Anticommuting sets for the Majorana–Hubbard model on a graph of six sites and nine bonds

The γᵢ are Hermitian, with γᵢγⱼ + γⱼγᵢ = 2δᵢⱼ, and act on 8 states, of both fermion parities. A string is a Hermitian product such as iγ₁γ₂, and squares to 1. Enclose the lowest eigenvalue E₀ of
  (a) H = −iγ₁γ₂ − iγ₁γ₃ − 2iγ₂γ₄ − 2iγ₂γ₅ − 2iγ₃γ₄ − 2iγ₃γ₅ − 2iγ₄γ₅ − iγ₄γ₆ − iγ₅γ₆ + 3γ₁γ₂γ₃γ₄ + 3γ₁γ₂γ₃γ₅
  (b) H = 3iγ₁γ₂ + 2iγ₁γ₃ + iγ₂γ₄ + iγ₂γ₅ + 3iγ₃γ₄ + 3iγ₃γ₅ + 3iγ₄γ₅ + 2iγ₄γ₆ + 2iγ₅γ₆ + 3γ₁γ₂γ₃γ₄ + 3γ₁γ₂γ₃γ₅

Bounds are rounded outwards (lower ones down, upper ones up). Percentages come from the rounded numbers as printed.

(a) Giving each term its own lowest eigenvalue, E₀ ≥ −20. These terms anticommute:
  iγ₁γ₂ with iγ₁γ₃, iγ₂γ₄, iγ₂γ₅
  iγ₁γ₃ with iγ₃γ₄, iγ₃γ₅
  iγ₂γ₄ with iγ₂γ₅, iγ₃γ₄, iγ₄γ₅, iγ₄γ₆, γ₁γ₂γ₃γ₅
  iγ₂γ₅ with iγ₃γ₅, iγ₄γ₅, iγ₅γ₆, γ₁γ₂γ₃γ₄
  iγ₃γ₄ with iγ₃γ₅, iγ₄γ₅, iγ₄γ₆, γ₁γ₂γ₃γ₅
  iγ₃γ₅ with iγ₄γ₅, iγ₅γ₆, γ₁γ₂γ₃γ₄
  iγ₄γ₅ with iγ₄γ₆, iγ₅γ₆, γ₁γ₂γ₃γ₄, γ₁γ₂γ₃γ₅
  iγ₄γ₆ with iγ₅γ₆, γ₁γ₂γ₃γ₄
  iγ₅γ₆ with γ₁γ₂γ₃γ₅
  γ₁γ₂γ₃γ₄ with γ₁γ₂γ₃γ₅
A sum Σ aP of mutually anticommuting strings squares to Σ a², so it is at least −√(Σ a²). Splitting the terms into such groups,
  −iγ₁γ₂ − iγ₁γ₃ ≥ −√(1 + 1) = −√2
  −2iγ₂γ₄ − 2iγ₃γ₄ + 3γ₁γ₂γ₃γ₅ ≥ −√(4 + 4 + 9) = −√17
  3γ₁γ₂γ₃γ₄ − 2iγ₂γ₅ − 2iγ₃γ₅ − 2iγ₄γ₅ ≥ −√(9 + 4 + 4 + 4) = −√21
  −iγ₄γ₆ − iγ₅γ₆ ≥ −√(1 + 1) = −√2
and E₀ ≥ −2√2 − √17 − √21 ≥ −11.5342.

Putting a = ⟨P⟩ gives Σ⟨P⟩² ≤ 1 on any such set. These inequalities can be added with weights, even where the sets overlap. The weighted sets
  1 × {iγ₁γ₂, iγ₁γ₃}
  3 × {iγ₂γ₄, iγ₃γ₄, iγ₄γ₅, γ₁γ₂γ₃γ₅}
  3 × {iγ₂γ₅, iγ₃γ₅, iγ₄γ₅, γ₁γ₂γ₃γ₄}
  1 × {iγ₄γ₅, iγ₄γ₆, iγ₅γ₆}
add up to ⟨iγ₁γ₂⟩² + ⟨iγ₁γ₃⟩² + 3⟨iγ₂γ₄⟩² + 3⟨iγ₂γ₅⟩² + 3⟨iγ₃γ₄⟩² + 3⟨iγ₃γ₅⟩² + 7⟨iγ₄γ₅⟩² + ⟨iγ₄γ₆⟩² + ⟨iγ₅γ₆⟩² + 3⟨γ₁γ₂γ₃γ₄⟩² + 3⟨γ₁γ₂γ₃γ₅⟩² ≤ 8. By Cauchy–Schwarz, with each squared coupling divided by its coefficient in that sum,
  ⟨H⟩² ≤ 8·(1 + 1 + 4/3 + 4/3 + 4/3 + 4/3 + 4/7 + 1 + 1 + 9/3 + 9/3) = 2672/21,
so E₀ ≥ −11.2800.

For an upper bound, start from the state with iγ₁γ₂ = iγ₃γ₄ = iγ₅γ₆ = 1. With c = cos θ and s = sin θ, U = exp(iθG/2) has U†PU = cP + i·sPG if P anticommutes with G. Apply U in turn for
  G = iγ₄γ₅, c₁ = 4/5, s₁ = 3/5
  G = iγ₂γ₃, c₂ = 12/13, s₂ = −5/13
  G = iγ₄γ₆, c₃ = 24/25, s₃ = 7/25
Only products of the fixed strings have nonzero means in the starting state, so ⟨iγ₁γ₂⟩ = c₂ = 12/13, ⟨iγ₁γ₃⟩ = s₂ = −5/13, ⟨iγ₂γ₄⟩ = −c₁s₂c₃ = 96/325, ⟨iγ₂γ₅⟩ = −s₁s₂ = 3/13, ⟨iγ₃γ₄⟩ = c₁c₂c₃ = 1152/1625, ⟨iγ₃γ₅⟩ = s₁c₂ = 36/65, ⟨iγ₄γ₅⟩ = c₁s₃ = 28/125, ⟨iγ₄γ₆⟩ = ⟨γ₁γ₂γ₃γ₅⟩ = −s₁ = −3/5, ⟨iγ₅γ₆⟩ = c₁c₃ = 96/125, ⟨γ₁γ₂γ₃γ₄⟩ = −c₁c₃ = −96/125. This gives ⟨H⟩ = −12/13 + 5/13 − 2·(96/325) − 2·(3/13) − 2·(1152/1625) − 2·(36/65) − 2·(28/125) + 3/5 − 96/125 + 3·(−96/125) + 3·(−3/5) ≤ −8.8363.

Hence −11.2800 ≤ E₀ ≤ −8.8363, a gap of 28% of the trial energy's depth below the spectrum's mean (at 0). Numerically (uncertified) E₀ ≈ −8.8691, so the lower bound has 99% of the slack.

(b) Term by term, E₀ ≥ −26. Grouping the terms,
  3iγ₁γ₂ + iγ₂γ₄ + iγ₂γ₅ ≥ −√(9 + 1 + 1) = −√11
  2iγ₁γ₃ + 3iγ₃γ₄ + 3iγ₃γ₅ ≥ −√(4 + 9 + 9) = −√22
  3γ₁γ₂γ₃γ₄ + 3γ₁γ₂γ₃γ₅ + 3iγ₄γ₅ ≥ −√(9 + 9 + 9) = −3√3
  2iγ₄γ₆ + 2iγ₅γ₆ ≥ −√(4 + 4) = −2√2
and E₀ ≥ −2√2 − 3√3 − √11 − √22 ≥ −16.0317.

The weighted sets
  4 × {iγ₁γ₂, iγ₁γ₃}
  1 × {iγ₁γ₃, iγ₃γ₄, iγ₃γ₅}
  4 × {iγ₂γ₄, iγ₃γ₄, iγ₄γ₅, γ₁γ₂γ₃γ₅}
  4 × {iγ₂γ₅, iγ₃γ₅, iγ₄γ₅, γ₁γ₂γ₃γ₄}
  1 × {iγ₄γ₅, γ₁γ₂γ₃γ₄, γ₁γ₂γ₃γ₅}
  3 × {iγ₄γ₅, iγ₄γ₆, iγ₅γ₆}
add up to 4⟨iγ₁γ₂⟩² + 5⟨iγ₁γ₃⟩² + 4⟨iγ₂γ₄⟩² + 4⟨iγ₂γ₅⟩² + 5⟨iγ₃γ₄⟩² + 5⟨iγ₃γ₅⟩² + 12⟨iγ₄γ₅⟩² + 3⟨iγ₄γ₆⟩² + 3⟨iγ₅γ₆⟩² + 5⟨γ₁γ₂γ₃γ₄⟩² + 5⟨γ₁γ₂γ₃γ₅⟩² ≤ 17. By Cauchy–Schwarz,
  ⟨H⟩² ≤ 17·(9/4 + 4/5 + 1/4 + 1/4 + 9/5 + 9/5 + 9/12 + 4/3 + 4/3 + 9/5 + 9/5) = 1445/6,
so E₀ ≥ −17√30/6 ≥ −15.5189.

For an upper bound, start from the state with iγ₁γ₂ = iγ₃γ₄ = iγ₅γ₆ = −1. Apply U in turn for
  G = iγ₃γ₆, c₁ = 15/17, s₁ = 8/17
  G = iγ₄γ₆, c₂ = 12/13, s₂ = 5/13
Then ⟨iγ₁γ₂⟩ = −1, ⟨iγ₁γ₃⟩ = ⟨iγ₂γ₄⟩ = ⟨iγ₂γ₅⟩ = 0, ⟨iγ₃γ₄⟩ = ⟨iγ₅γ₆⟩ = ⟨γ₁γ₂γ₃γ₄⟩ = −c₁c₂ = −180/221, ⟨iγ₃γ₅⟩ = ⟨γ₁γ₂γ₃γ₅⟩ = −s₁ = −8/17, ⟨iγ₄γ₅⟩ = −c₁s₂ = −75/221, ⟨iγ₄γ₆⟩ = s₁ = 8/17. This gives ⟨H⟩ = 3·(−1) + 3·(−180/221) + 3·(−8/17) + 3·(−75/221) + 2·(8/17) + 2·(−180/221) + 3·(−180/221) + 3·(−8/17) = −2744/221 ≤ −12.4162.

Hence −15.5189 ≤ E₀ ≤ −12.4162, a gap of 25% of the trial energy's depth below the spectrum's mean (at 0). Numerically E₀ ≈ −12.5156, so the lower bound has 97% of the slack.